Three proposed lower bounds for Rn⁴⁴⁺

In atomic units and in the continuum, 42 electrons around a fixed charge 86 have H = Σ (pᵢ²/2 − 86/rᵢ) + Σ 1/rᵢⱼ, with 861 pairs. E is the lowest energy.
Test these claims.
(a) The repulsion is at least the Hartree energy, and so at least its tangent at a cloud with potential 42(1/r − 12/(e^(12r) − 1)), whose self-energy is below 42²·12/7. The screened levels sum to at least −18532, so E ≥ −18532 − 42²·12/7.
(b) The shells hold 2, 8, 18, 14. Drop the repulsion within each shell, and let the lower shells screen the nucleus: E ≥ −2·86²/2 − 8·84²/8 − 18·76²/18 − 14·58²/32.
(c) 1/rᵢⱼ ≥ 1/(rᵢ + rⱼ) ≥ (1/rᵢ + 1/rⱼ)/4 reduces the nuclear charge by 41/4, and filling shells gives E ≥ −75.75²·(2 + 8/4 + 18/9 + 14/16)/2.

Final and intermediate bounds are rounded outwards (lower ones down, upper ones up) unless marked otherwise, with their coefficients rounded in the safe direction. The gap comes from the printed bounds.

1. A trial state. For this bound, take the filling 1s² 2p⁶ 2s² 3d¹⁰ 3s² 3p⁶ 4f¹⁴, which needn't be the atom's own. Average over determinants and drop exchange. By Newton's theorem each pair repels by at most ⟨1/r⟩ of its later member, so each subshell sees a point charge Z* and can be hydrogenic. Within a nodeless one there is a further factor 1 − C(4n, 2n)/16ⁿ, at most 5/8 for 1s, 0.73 for 2p, 0.78 for 3d and 0.81 for 4f. Some combination of hydrogenic 2p and 3p is orthogonal to the 2p already chosen, and serves as 3p with energy at most −Z*²/18; likewise for 2s and 3s.
1s²: Z* = 86 − 5/16 = 85.6875, energy −2·85.6875²/2 ≤ −7342
2p⁶: Z* = 86 − 2 − 2.5·0.73 = 82.175, energy −6·82.175²/8 ≤ −5064
2s²: Z* = 86 − 8 − 0.5 = 77.5, energy −2·77.5²/8 ≤ −1501
3d¹⁰: Z* = 86 − 10 − 4.5·0.78 = 72.49, energy −10·72.49²/18 ≤ −2919
3s²: Z* = 86 − 20 − 0.5 = 65.5, energy −2·65.5²/18 ≤ −476
3p⁶: Z* = 86 − 22 − 2.5 = 61.5, energy −6·61.5²/18 ≤ −1260
4f¹⁴: Z* = 86 − 28 − 6.5·0.81 = 52.735, energy −14·52.735²/32 ≤ −1216
The sum gives E ≤ −19778.

2. A bound that holds. The bare shells give −3698·(2 + 8/4 + 18/9 + 14/16) ≥ −25424. Let v = δ/(e^(δr) − 1). Lowering the centrifugal 1/r² to v² + δv makes −86v solvable (Eckart), with levels −(86/n − nδ/2)²/2 for all ℓ < n. Once n²δ ≥ 172 a level counts as 0, which is higher. Their filled sum is at least
S = −(86 − δ/2)² − 4(43 − δ)² − 9(86/3 − 3δ/2)² − 7(43/2 − 2δ)² = −101695/4 + 1806δ − 105δ²/2.
A cloud with potential Q(1/r − v) turns p²/2 − 86/r into Q/86 of the screened operator plus 1 − Q/86 of the bare one, and each is filled separately. The kernel (1 − e^(−μr))/r < 1/r is positive definite, and completing its square about a potential u(r)/r with u(0) = 0 gives Σ 1/rᵢⱼ ≥ Σ u(rᵢ)/rᵢ − ½∫(u′² + u″²/μ²)dr − 21μ. For u = Q(1 − rv) the integral term is Q²(δ + δ³/(5μ²))(15 − π²)/36, and (15 − π²)/36 < 1/7. The rows show the best Q from a scan of integers, and one other.
Q = 42, μ = 1.7δ: E ≥ (21/43)S − (22/43)·25424 − (1764/7 + 1764/(35·1.7²) + 42·1.7/2)δ ≥ −25424 + 576.8δ − 25.64δ², at least −22182 for δ = 11.
Q = 47, μ = 1.8δ: E ≥ (47/86)S − (39/86)·25424 − (2209/7 + 2209/(35·1.8²) + 42·1.8/2)δ ≥ −25424 + 614.1δ − 28.70δ², at least −22142 for δ = 11.

3. The claims.
(a) comes to −21556, which the bounds here don't decide. The argument fails. The Hartree energy counts 42²/2 pairs where there are 861, and knows nothing of exchange or correlation. Step 2 pays for that through μ.
(b) comes to about −21700, which the bounds here don't decide. The argument fails. A point charge at the nucleus can repel more than the electron that it stands for: 1/r₁₂ ≥ 1/r₂ fails whenever electron 1 is on the far side.
(c) comes to −19725 (rounded down), and is false: the trial state lies at least 53 below it. The second inequality is reversed: at the radii 1/86 and 16/86 its sides are 5.06 and 22.8.

Result: −22142 ≤ E ≤ −19778. The gap is 12.0% of the trial state's total binding, 19778.